10 bosons with inverse-square, Coulomb and linear forces in 3D

In the 3D continuum (ħ = 1), 10 bosons have H = Σ pᵢ²/2 + Σ (0.4/rᵢⱼ² − 1/rᵢⱼ + rᵢⱼ/2), with 45 pairs. Bound the lowest energy E at zero total momentum.

Final and intermediate bounds are rounded outwards (lower ones down, upper ones up), with their coefficients rounded in the safe direction. Gaps come from the printed numbers.

1. Hall and Post's identity. At zero total momentum Σ pᵢ² = Σ (pᵢ − pⱼ)²/10, so H is 1/5 of a sum over pairs of h = −∇² + 2/r² − 5/r + 5r/2.

2. A Coulomb envelope. Positive powers of r are convex in 1/r, so they lie above their tangents, and −∇² − g/r ≥ −g²/(2ℓ + 2)² at angular momentum ℓ. The term 2/r² acts as ℓ = 1.
Touching at r = 1, h ≥ −∇² + 2/r² + 5 − 7.5/r ≥ 5 − 7.5²/16 ≥ 1.484.
So E ≥ 9·1.484 ≥ 13.35.

3. Local energies. If φu > 0 and Q = r(h − ε)(φu)/φ ≥ 0, then h ≥ ε at that angular momentum, by Barta's inequality. The polynomial u is the series solution of Q = 0, cut off and rounded down.
ε = 1.7, φ = r·exp(−2.3r): Q = −ru″ − (4 − 4.6r)u′ + (4.2 − 6.99r + 2.5r²)u.
Then u = 1 + 1.05r gives Q ≥ 2.25r − 4.840r² + 2.625r³ ≥ 0, as 4.840² ≤ 4·2.25·2.625.
ε = 1.90, φ = r·exp(−2.9r): Q = −ru″ − (4 − 5.8r)u′ + (6.6 − 10.31r + 2.5r²)u.
Then u = 1 + 1.65r + 1.015r² gives Q ≥ 3.9615r² − 6.3397r³ + 2.5375r⁴ ≥ 0, as 6.3397² ≤ 4·3.9615·2.5375.
ε = 1.96, φ = r·exp(−3.2r): Q = −ru″ − (4 − 6.4r)u′ + (7.8 − 12.2r + 2.5r²)u.
Then u = 1 + 1.95r + 1.549r² + 0.5899r³ gives Q ≥ 0.0012r² + 1.9045r³ − 3.3243r⁴ + 1.4747r⁵ ≥ 0, as 3.3243² ≤ 4·1.9045·1.4747.
ε = 2.00, φ = r·exp(−3.6r): Q = −ru″ − (4 − 7.2r)u′ + (9.4 − 14.96r + 2.5r²)u.
Then u = 1 + 2.35r + 2.405r² + 1.365r³ + 0.4361r⁴ gives Q ≥ 0.013r² + 0.0004r³ + 2.2511r⁴ − 3.1116r⁵ + 1.0902r⁶ ≥ 0, as 3.1116² ≤ 4·2.2511·1.0902.
The first polynomial gives E ≥ 9·1.7 = 15.3, and the last E ≥ 9·2.00 = 18.

4. A trial state. With all 10 in exp(−r²/2), the relative motion has the oscillator energy 27/2, half of it kinetic, and Σ⟨1/rᵢⱼ²⟩ = 45, Σ⟨1/rᵢⱼ⟩ = 45·√(2/π) ≥ 35.904 and Σ⟨rᵢⱼ⟩ = 45·2√(2/π) ≤ 71.810.

5. The upper bound. Stretching that state by t gives ⟨H⟩ ≤ 99/(4t²) − 35.904/t + 35.905t. At t = 0.82, E ≤ 22.47.

Result: 18 ≤ E ≤ 22.47. Relative to the trial state's kinetic energy, (27/4)/0.82² ≈ 10.0, the gaps are 91.2% (Coulomb envelope), 71.7% (first polynomial) and 44.7% (last polynomial). The pair's numerical solution, which guided each ε, would give 18.38 (uncertified).

Second case. 10 bosons have H = Σ pᵢ²/2 + Σ (0.4/rᵢⱼ² − 4/rᵢⱼ + rᵢⱼ), with 45 pairs.

1. Hall and Post's identity. At zero total momentum Σ pᵢ² = Σ (pᵢ − pⱼ)²/10, so H is 1/5 of a sum over pairs of h = −∇² + 2/r² − 20/r + 5r.

2. A Coulomb envelope. The term 2/r² acts as ℓ = 1.
Touching at r = 0.4, h ≥ −∇² + 2/r² + 4 − 20.8/r ≥ 4 − 20.8²/16 = −23.04.
So E ≥ 9(−23.04) ≥ −207.4.

3. Local energies.
ε = −22.71, φ = r·exp(−5.8r): Q = −ru″ − (4 − 11.6r)u′ + (3.2 − 10.93r + 5r²)u.
Then u = 1 + 0.8r gives Q ≥ 0.91r − 3.75r² + 4r³ ≥ 0, as 3.75² ≤ 4·0.91·4.
ε = −22.62, φ = r·exp(−6.2r): Q = −ru″ − (4 − 12.4r)u′ + (4.8 − 15.82r + 5r²)u.
Then u = 1 + 1.2r + 0.482r² gives Q ≥ 0.2832r² − 1.626r³ + 2.41r⁴ ≥ 0, as 1.626² ≤ 4·0.2832·2.41.
The first polynomial gives E ≥ 9(−22.71) ≥ −204.4, and the last E ≥ 9(−22.62) ≥ −203.6.

4. A trial state. As in the last case.

5. The upper bound. Stretching that state by t gives ⟨H⟩ ≤ 99/(4t²) − 143.61/t + 71.81t. At t = 0.33, E ≤ −184.2.

Result: −203.6 ≤ E ≤ −184.2. Relative to the trial state's kinetic energy, (27/4)/0.33² ≈ 62.0, the gaps are 37.4% (Coulomb envelope), 32.6% (first polynomial) and 31.3% (last polynomial). The pair's numerical solution would give −203.1 (uncertified).

Third case. 10 bosons have H = Σ pᵢ²/2 + Σ (0.4/rᵢⱼ² − 2/rᵢⱼ + 4rᵢⱼ), with 45 pairs.

1. Hall and Post's identity. At zero total momentum Σ pᵢ² = Σ (pᵢ − pⱼ)²/10, so H is 1/5 of a sum over pairs of h = −∇² + 2/r² − 10/r + 20r.

2. A Coulomb envelope. The term 2/r² acts as ℓ = 1.
Touching at r = 0.5, h ≥ −∇² + 2/r² + 20 − 15/r ≥ 20 − 15²/16 ≥ 5.937.
So E ≥ 9·5.937 ≥ 53.43.

3. Local energies.
ε = 6.8, φ = r·exp(−5r): Q = −ru″ − (4 − 10r)u′ + (10 − 31.8r + 20r²)u.
Then u = 1 + 2.5r gives Q ≥ 18.2r − 59.5r² + 50r³ ≥ 0, as 59.5² ≤ 4·18.2·50.
ε = 7.6, φ = r·exp(−5.7r): Q = −ru″ − (4 − 11.4r)u′ + (12.8 − 40.09r + 20r²)u.
Then u = 1 + 3.2r + 3.735r² gives Q ≥ 24.678r² − 85.737r³ + 74.7r⁴ ≥ 0, as 85.737² ≤ 4·24.678·74.7.
ε = 7.8, φ = r·exp(−6.4r): Q = −ru″ − (4 − 12.8r)u′ + (15.6 − 48.76r + 20r²)u.
Then u = 1 + 3.9r + 6.2r² + 4.73r³ gives Q ≥ 0.136r² + 31.10r³ − 106.7r⁴ + 94.6r⁵ ≥ 0, as 106.7² ≤ 4·31.10·94.6.
ε = 7.99, φ = r·exp(−7.1r): Q = −ru″ − (4 − 14.2r)u′ + (18.4 − 58.4r + 20r²)u.
Then u = 1 + 4.6r + 9.15r² + 9.97r³ + 5.92r⁴ gives Q ≥ 0.06r + 0.12r² + 0.05r³ + 45.93r⁴ − 146.4r⁵ + 118.4r⁶ ≥ 0, as 146.4² ≤ 4·45.93·118.4.
The first polynomial gives E ≥ 9·6.8 = 61.2, and the last E ≥ 9·7.99 = 71.91.

4. A trial state. As in the last case.

5. The upper bound. Stretching that state by t gives ⟨H⟩ ≤ 99/(4t²) − 71.808/t + 287.24t. At t = 0.41, E ≤ 89.87.

Result: 71.91 ≤ E ≤ 89.87. Relative to the trial state's kinetic energy, (27/4)/0.41² ≈ 40.2, the gaps are 90.6% (Coulomb envelope), 71.3% (first polynomial) and 44.7% (last polynomial). The pair's numerical solution would give 73.52 (uncertified).